The Hartree–Fock weight in BeF₂, from energy moments

BeF₂ is linear, in the order F–Be–F along z. It has F–Be = 1.39 Å. Ĥ is the Coulomb Hamiltonian of 12 electrons (10 more are frozen) in 10 orbitals: 3σu² 4σg² 1πu⁴ 1πg⁴ of Hartree–Fock (RHF) in cc-pVDZ, and the 4 virtual combinations closest to the ANO-RCC-MB space. Its rounded integrals define a finite-basis problem, not the continuum one. Energies are in mEh, with totals counted from E(RHF) = −213.679 Eh. The Fock levels are 3σu −696 (97% on F), 4σg −687 (95% on F), 1πu −653 (91% on F), 1πg −630 (100% on F), 5σg 197 (87% on Be), 2πu 203 (91% on Be) and 4σu 588 (79% on Be). Percentages are uncertified weights of orbitals on sets of like atoms and, below, of vectors in excitations i → a of the RHF determinant (only the largest are listed).

ψ is the lowest of 1844 ¹Ag states (in D₂h), with energy E₀. Bound w = |⟨Φ|ψ⟩|², for the RHF determinant Φ, from its Lanczos coefficients a_k (diagonal) and b_k, which encode its energy moments, and a sharp floor under the second level. Bounds are rounded outwards. Widths are taken from the printed bounds; other table entries, intermediate steps and diagnostics use unrounded values.

As exceptions, (V/D)², the share of the variance and the share of the slack come from the printed numbers.

The second ¹Ag level (93% 1πu → 2πu), rounded down, is β = 476. A verified Cholesky factorization of Ĥ − β plus a rank-one term proves that only ψ lies below it (this step needs the whole matrix, and is not timed below). So w is Φ's whole weight below 476. These are the heaviest excitations in ψ, each with the norm V and mean energy D of its part of ĤΦ, and the first-order weight (V/D)² (all uncertified):
excitation | coupling V | energy D | (V/D)² | weight in ψ
1πg² → 2πu² | 93 | 1412 | 0.0043 | 0.0041
1πu² → 2πu² | 90 | 1418 | 0.0040 | 0.0032
3σu 1πg → 5σg 2πu | 69 | 1385 | 0.0025 | 0.0027
4σg 1πu → 5σg 2πu | 69 | 1398 | 0.0024 | 0.0023
1πu → 2πu | 0 | – | 0 | 0.0021

Their V² make up 70% of the variance, b₁² = 194.13². With a₁ = 0, Cantelli's inequality gives w ≥ 476²/(476² + 194.13²) ≈ 0.857. Next, a₂ = 1759.47, so the Ritz values are 879.735 ∓ √(879.735² + 194.13²) = −21.16 and 1780.63. As E₀ is below the first, averaging (Ĥ − 1780.63)² in Φ gives w ≤ (194.13² + 1780.63²)/1801.79² ≈ 0.989 (Gauss). For the other side, the pivots of the Lanczos matrix minus β start from d₁ = −476, with d₂ = 1759.47 − 476 + 194.13²/476 = 1362.6. Closing the chain with a* = β + b₂²/d₂ = 476 + 784.41²/1362.6 = 927.6 makes β an eigenvalue, with the levels −32.7, 476 and 2243.7 (Gauss–Radau) and the lowest eigenvector (1, −0.1686, 0.1377). No spectrum with these moments has less weight below β (Chebyshev–Markov–Stieltjes), so w ≥ 1/(1 + 0.1686² + 0.1377²) ≈ 0.954.

Repeating this for 10 steps (38 ms to find a_k and b_k), the lowest levels also enclose E₀ (Lehmann, Ritz). The last column uses the uncertified w = 0.98004:
k | a_k | b_k | d_k | a* | E₀ ≥ | E₀ ≤ | w ≥ | w ≤ | width/(1 − w)
1 | 0 | 194 | −476 | 397 | −79.2 | 0 | 0.857 | 1 | 7.2
2 | 1759 | 784 | 1363 | 928 | −32.8 | −21.1 | 0.954 | 0.989 | 1.8
3 | 3270 | 1651 | 2342 | 1640 | −26.7 | −23.6 | 0.973 | 0.985 | 0.60
4 | 4080 | 2347 | 2440 | 2733 | −25.6 | −24.3 | 0.9777 | 0.9830 | 0.27
5 | 4903 | 2629 | 2170 | 3661 | −25.25 | −24.70 | 0.9789 | 0.9818 | 0.15
6 | 5638 | 2437 | 1978 | 3479 | −25.16 | −24.93 | 0.9793 | 0.9808 | 0.075
7 | 5807 | 1743 | 2328 | 1780 | −25.099 | −25.032 | 0.97969 | 0.98018 | 0.025
8 | 6807 | 3810 | 5026 | 3365 | −25.072 | −25.044 | 0.97988 | 0.98011 | 0.012
9 | 6521 | 2350 | 3156 | 2225 | −25.0605 | −25.0509 | 0.979972 | 0.980056 | 0.0042
10 | 6503 | 2892 | 4278 | 2431 | −25.0559 | −25.0525 | 0.980012 | 0.980043 | 0.0016

At k = 3, 59% of the slack is in the lower bound, whose spectrum puts 0.016 at 476. The true second level has no weight, and the heaviest excited levels have 0.0071 at 578 (60% 1πu → 2πu), 0.0020 at 1431 (29% 4σg 1πu → 5σg 2πu) and 0.0033 at 1477 (27% 1πu² → 2πu²), uncertified. Lowering β to 225 or 75 would leave w ≥ 0.949 or 0.819. Knowing E₀ = −25.05 would give Eckart's w ≥ 476/501.05 > 0.949, and Gordon's w ≤ 1/(1 + (25.05/194.13)²) ≈ 0.984, and then [0.9765, 0.9816] at k = 2, [0.9791, 0.9807] at k = 3 and [0.97968, 0.98023] at k = 4.

Varying F–Be, with new orbitals each time:
F–Be | b₁ | a₂ | b₂ | β | w ≥ (Cantelli) | w at k = 2 | w later | heaviest excitation
1.20 Å | 197 | 1894 | 755 | 552 | 0.887 | [0.967, 0.990] | [0.9825, 0.9857] at k = 4 | 0.57% 1πg² → 2πu²
1.39 Å | 194 | 1759 | 784 | 476 | 0.857 | [0.954, 0.989] | [0.9789, 0.9818] at k = 5 | 0.41% 1πg² → 2πu²
1.60 Å | 198 | 1583 | 789 | 385 | 0.790 | [0.927, 0.986] | [0.9702, 0.9735] at k = 6 | 0.44% 3σu 1πg → 5σg 2πu
1.90 Å | 204 | 1278 | 745 | 261 | 0.620 | [0.842, 0.977] | [0.9447, 0.9477] at k = 8 | 0.90% 4σg 3σu → 5σg 4σu
2.20 Å | 209 | 980 | 667 | 142 | 0.315 | [0.632, 0.960] | [0.8883, 0.8916] at k = 11 | 2.4% 4σg 3σu → 5σg 4σu

So w falls at each step from 1.20 Å to 2.20 Å.